Ground state of a quantum tree with five Dirichlet ends

The wires are AB, BC, CD, DE, DG, EF, EH, GI, GJ, IK, JL, JM, BO, CO, HO, HO, IO of length 1. On each, the Hamiltonian is −d²/dx². At an end marked O, ψ = 0. At the vertices A to M, ψ is continuous and its outgoing slopes add up to zero. Bound the lowest level λ₁.

Bounds are rounded outwards (lower ones down, upper ones up), and the tabulated energies are rounded up. Gaps come from the printed bounds.

The total length is 17, and cutting AB, EF, GJ, IK, JL or JM would isolate a part from O, so rearrangement onto an interval with one free end gives λ₁ ≥ π²/1156 ≥ 0.00853.

The torsion function w solves −w″ = 1. Its vertex values, named after the vertices, obey Σ(own − neighbour's)/ℓ = Σℓ/2, summed over a vertex's wires, of lengths ℓ:

2A − 2B = 1
−2A + 6B − 2C = 3
−2B + 6C − 2D = 3
−2C + 6D − 2E − 2G = 3
−2D + 6E − 2F − 2H = 3
−2E + 2F = 1
−2D + 6G − 2I − 2J = 3
−2E + 6H = 3
−2G + 6I − 2K = 3
−2G + 6J − 2L − 2M = 3
−2I + 2K = 1
−2J + 2L = 1
−2J + 2M = 1

So (A, B, C, D, E, F, G, H, I, J, K, L, M) = (31, 26, 32, 55, 48, 53, 70, 21, 45, 95, 50, 100, 100)/10.

wire | ℓ | w, with x from the first end | maximum | ∫w | ∫w²
AB | 1 | 31/10 − x²/2 | 31/10 at A | 44/15 | 8.63
BC | 1 | 13/5 + 11x/10 − x²/2 | 16/5 at C | 2.983 | 8.93
CD | 1 | 16/5 + 14x/5 − x²/2 | 11/2 at D | 133/30 | 20.10
DE | 1 | 11/2 − x/5 − x²/2 | 11/2 at D | 157/30 | 27.43
DG | 1 | 11/2 + 2x − x²/2 | 7 at G | 19/3 | 40.30
EF | 1 | 24/5 + x − x²/2 | 53/10 at F | 77/15 | 26.37
EH | 1 | 24/5 − 11x/5 − x²/2 | 24/5 at E | 53/15 | 13.09
GI | 1 | 7 − 2x − x²/2 | 7 at G | 35/6 | 34.55
GJ | 1 | 7 + 3x − x²/2 | 19/2 at J | 25/3 | 69.97
IK | 1 | 9/2 + x − x²/2 | 5 at K | 29/6 | 23.38
JL | 1 | 19/2 + x − x²/2 | 10 at L | 59/6 | 96.72
JM | 1 | 19/2 + x − x²/2 | 10 at M | 59/6 | 96.72
BO | 1 | 13/5 − 21x/10 − x²/2 | 13/5 at B | 1.383 | 2.48
CO | 1 | 16/5 − 27x/10 − x²/2 | 16/5 at C | 1.683 | 3.69
HO | 1 | 21/10 − 8x/5 − x²/2 | 21/10 at H | 17/15 | 1.65
HO | 1 | 21/10 − 8x/5 − x²/2 | 21/10 at H | 17/15 | 1.65
IO | 1 | 9/2 − 4x − x²/2 | 9/2 at I | 7/3 | 7.13

For a positive function, the least value of −w″/w is a lower bound (Barta), so λ₁ ≥ 1/max w ≥ 0.1000. As a trial state, w gives λ₁ ≤ ∫w/∫w² ≈ 76.92/482.8, at most 0.1594.

Grounding one more vertex (ψ = 0 there) gives a lowest level of at most λ₂. The new torsion function peaks at 9.810 for A, 9.587 for B, 114/13 for C, 19/3 for D, 242/29 for E, 9.150 for F, 16/5 for G, 409/43 for H, 7 for I, 31/8 for J, 60/7 for K, 43/10 for L and 43/10 for M. With G grounded it has A = 12/5, B = 19/10, C = 9/5, D = 2, E = 27/10, F = 16/5, H = 7/5, I = 1, J = 5/2, K = 3/2, L = 3, M = 3 and peaks at F, so Barta gives λ₂ ≥ 0.312.

The energy of w is 76.92/482.8 ≈ 0.1593, and its variance is 17/482.8 − 0.1593² ≈ 0.00983. Temple's bound is 0.1593 − 0.00983/(0.312 − 0.1593), so λ₁ ≥ 0.0949, no better than Barta's 0.1000. Each further step solves −v″ = w and replaces w by v. The table gives its energy and variance, and Temple's bound both with λ₂ ≥ 0.312 and with λ₂ ≥ 0.444, which an exact count of levels proves.

step | upper | variance | lower, with 0.312 | with 0.444 | smaller gap/upper | time so far
1 | 0.15932 | 0.00983 | 0.0949 | 0.1247 | 22% | <1 ms
2 | 0.14496 | 0.000470 | 0.1421 | 0.1433 | 1.1% | 3 ms
3 | 0.14364 | 4.6×10⁻⁵ | 0.14336 | 0.14348 | 0.11% | 6 ms
4 | 0.143505 | 4.6×10⁻⁶ | 0.143477 | 0.143489 | 0.011% | 9 ms